CN¹²⁺ at a bond length of 0.25: a short moment bootstrap, with its complete proof

An electron moves around two fixed nuclei on the z axis: A, of charge 7, at z = −0.125, and B, of charge 6, at z = 0.125. Its distances are a from A and b from B. E is the ground-state energy. In atomic units, without the constant Coulomb energy between A and B,
  H = −∇²/2 + V, with V = −7/a − 6/b.
A large variational calculation gives a computed E, which guides the searches but is not used in the proofs. The task is to bound E from both sides without a basis set, by a proof that can be checked by hand.

Use the prolate spheroidal coordinates λ = 4(a + b) and μ = 4(a − b), and let p = λ² − μ², so that λ ≥ 1, −1 ≤ μ ≤ 1 and V = 8μ/p − 104λ/p. The lowest state is unique and has no nodes, so it is a function of λ and μ. With Δ = ∇²,
  |∇λ|² = 64(λ² − 1)/p, |∇μ|² = 64(1 − μ²)/p, ∇λ·∇μ = 0, Δλ = 128λ/p, Δμ = −128μ/p.

Let ψ be the lowest state, ⟨X⟩ the mean of X with weight |ψ|², and g = ∇ ln ψ. For any function f, ⟨f(H − E)⟩ = 0, which after integrating by parts reads
  ⟨f|g|²/2 + f(V − E) − Δf/4⟩ = 0.
For any vector field Y, integrating by parts gives
  ⟨Y·g + div Y/2⟩ = 0,
where div(h∇v) = ∇h·∇v + hΔv. Here Y and ∇f must stay bounded near the charges, have no jumps, and grow at most like a power, so that no boundary term is left. The bootstrap keeps a few of these identities, forgets that they come from a wave function, and allows any probability distribution of the configuration and of g that satisfies them. The bound is the lowest energy of any allowed distribution. An identity that this distribution already satisfies can't improve it alone. One that it violates may not either, if other distributions tie with it. To prove a bound, add the identities with multipliers, so that f and Y become sums. Completing the square in g gives
  ⟨f(V − E) − Δf/4 + div Y/2 − |Y|²/(2f)⟩ ≤ 0, provided that f ≥ 0.
So if the function in these brackets is nowhere negative with E₀ in place of E, then (E − E₀)⟨f⟩ ≥ 0, and E ≥ E₀. “Proved” means that this was verified rigorously for all configurations by Bernstein subdivision. Proved bounds are rounded outwards, the window comes from the printed bounds, and its percentage is rounded up. Limits are for ε → 0⁺, and a vanishing probability can still add to a mean that is large there. The distributions are rounded, so they meet even the kept identities only to within about 3% of their terms.

Each round scans a list of 18 simple identities for single additions, taking each f with its matching Y. It also looks for groups, by adding all the identities up to some degree and, if they gain, dropping the least useful in turn. It sets aside additions that gain too little, are numerically doubtful, or would bring more than 6 new identities or 12 in all. Of the rest it keeps the one with the largest estimate of ln(old gap/new gap)/(n + 1), even if another has a better bound. Here n is the number of identities added, and the gap is to the computed E. Any other additions shown are picked afterwards, and only if their bounds are worse and don't nearly tie. The tests on the distributions also come afterwards, and play no part in the choice.

Start with (1) and (2):
  (1) f = 1: ⟨|g|²⟩/2 + 8⟨μ/p⟩ − 104⟨λ/p⟩ − E = 0.
  (2) Y = ∇λ: ⟨∇λ·g⟩ + 64⟨λ/p⟩ = 0.
With f = 1 and Y = 1.75∇λ, E ≥ −98 is proved.
The allowed distribution with the lowest energy is about this one (computed), which no wave function has:
  probability 1 at λ = 1/ε + 1, μ = 0 (far away, in the midplane), with g = −1.75∇λ
  probability 3.5ε at λ = 1, μ = ε − 1 (at A), with g = −1.75∇λ

Round 1. Some of the candidate identities, tested on this distribution with E = −98:
  (3) Y = ∇μ: ⟨∇μ·g⟩ − 64⟨μ/p⟩ = 0.
    Here the left side is 0 + 112 ≈ 112.
  (4) f = λ: ⟨λ|g|²⟩/2 − 32⟨λ/p⟩ − 104⟨λ²/p⟩ + 8⟨λμ/p⟩ − E⟨λ⟩ = 0.
    Here the left side tends to +∞.
  (5) Y = λ∇λ: ⟨λ∇λ·g⟩ + 96⟨λ²/p⟩ − 32⟨1/p⟩ = 0.
    Here the left side tends to −∞.
  (6) Y = λμ∇μ: ⟨λμ∇μ·g⟩ + 32⟨λ/p⟩ − 96⟨λμ²/p⟩ = 0.
    Here the left side is 0 + 56 − 168 ≈ −112.
  (7) Y = μ∇μ: ⟨μ∇μ·g⟩ + 32⟨1/p⟩ − 96⟨μ²/p⟩ = 0.
    Here the left side is 0 + 56 − 168 ≈ −112.
Adding identities to those kept so far would give (computed):
  (3): E ≥ −84
  (4) and (5): E ≥ −95
  (6): E ≥ −57
  (7): E ≥ −55
Keep (7). With f = 1 and Y = 1.2∇λ − 0.66μ∇μ, E ≥ −55.5 is proved.
The allowed distribution with the lowest energy is about this one (computed), which no wave function has:
  probability 1 at λ = 1.5, μ = −0.66 (0.11 from A), with g = −1.2∇λ − 0.436∇μ

Round 2. Some of the candidate identities, tested on this distribution with E = −55.5:
  (3) as above.
    Here the left side is −8.7 + 23.3 ≈ 14.6.
  (4) as above.
    Here the left side is 50 − 26 − 129 − 4 + 83 ≈ −26.
  (5) as above.
    Here the left side is −79 + 119 − 18 ≈ 22.
Adding identities to those kept so far would give (computed):
  (3): E ≥ −53.1
  (4) and (5): E ≥ −55.2
Keep (3). The optimum is near f = 1 and Y = 1.17∇λ + (0.171 − 0.551μ)∇μ.
The search goes on, and adds identities in two more rounds. A short proof is then sought for each round in turn, from the last back, and this is the latest round that gives one. The best bound proved along the way, by Bernstein subdivision, is E ≥ −51.481, with f = 1 + 0.011λ² + 0.111μ² and Y = (1.0523 + 0.097λ + 0.12μ²)∇λ + (0.1695 − 0.468μ − 0.03μ²)∇μ.

For a short proof, settle for E₀ = −53.4. Try larger and larger scales for the multipliers, rounding them to whole numbers one at a time and optimizing the rest again. The shortest proof found has f = 50 and Y = 58∇λ + (9 − 28μ)∇μ. Then
  Δf = 0
  div Y = −128(14 − 58λ + 9μ − 42μ²)/p
  |Y|² = 215296(λ² − 1)/p + 64(1 − μ²)(9 − 28μ)²/p
  U = f(V − E₀) − Δf/4 + div Y/2 = 2(1335p − 8(56 + 93λ + 11μ − 168μ²))/p
No term of f is negative, so it remains to show that 2fU ≥ |Y|². Multiply by D = λ² − μ², which is positive:
  2DU = −1792 − 2976λ − 352μ + 5340λ² + 36μ²
  D|Y|² = −210112 − 32256μ + 215296λ² + 44992μ² + 32256μ³ − 50176μ⁴
  N = D(2fU − |Y|²) = 120512 − 148800λ + 14656μ + 51704λ² − 43192μ² − 32256μ³ + 50176μ⁴
N/(Df²) is lowest near λ = 1.5, μ = 0.87, so try simple squares, including some that are small there, along with factors that can't be negative in any configuration, and choose among them by linear programming:
  N = 900(10 − 7λ)² + 1760(4 + 3μ − 9μ²)²/3 + 1900(3 − 2λ)² + 832(1 − μ²) + 2700(1 − μ²)² + 288(1 + μ)²(1 − μ²) + 616/3 + 4λ² + 244μ⁴
In the final forms, every term is a product of squares and of factors that are nonnegative in the allowed ranges, so N ≥ 0 everywhere, and E ≥ −53.4.

For an upper bound, try ψ = P exp(−S), with S = αλ and P a polynomial. With the parameters optimized (computed), a constant polynomial gives −50.37.
For one more term in it, 10 candidates are tried. The best, and a few of those that do clearly worse, would give:
  μ⁴: −50.89
  λμ: −50.52
  λ: −50.38
  μ²: −51.03
Keep μ².
The other nine are tried for the next term, and are listed in the same way:
  λ²μ²: −51.03
  μ: −51.28
  λμ: −51.20
Keep μ.

Take S = 7λ/6 and P = 6 + 2μ² − μ. By the variational principle E ≤ ⟨WP² + |∇P|²/2⟩/⟨P²⟩, where ⟨X⟩ is now the mean of X with weight exp(−2S). Here
  W = V + ΔS/2 − |∇S|²/2 = 8(49 − 33λ + 9μ − 49λ²)/(9p)
  P² = 36 − 12μ + 25μ² − 4μ³ + 4μ⁴
  |∇P|²/2 = 32(1 − 8μ + 15μ² + 8μ³ − 16μ⁴)/p
The volume element is proportional to λ² − μ², with μ from −1 to 1 and λ from 1 to ∞. Every integrand is then a polynomial times exp(−kλ), and the integrals Aₙ of λⁿ exp(−kλ) obey Aₙ = A₀ + nAₙ₋₁/k.
With the exact means, ⟨P²⟩ ≈ 43.797 and ⟨WP² + |∇P|²/2⟩ ≈ −2245.8, which proves E ≤ −51.27.

Together, −53.4 ≤ E ≤ −51.27, a window of 2.13. The continuum starts at 0, so the state is bound, and the window is at most 4.2% of its binding energy.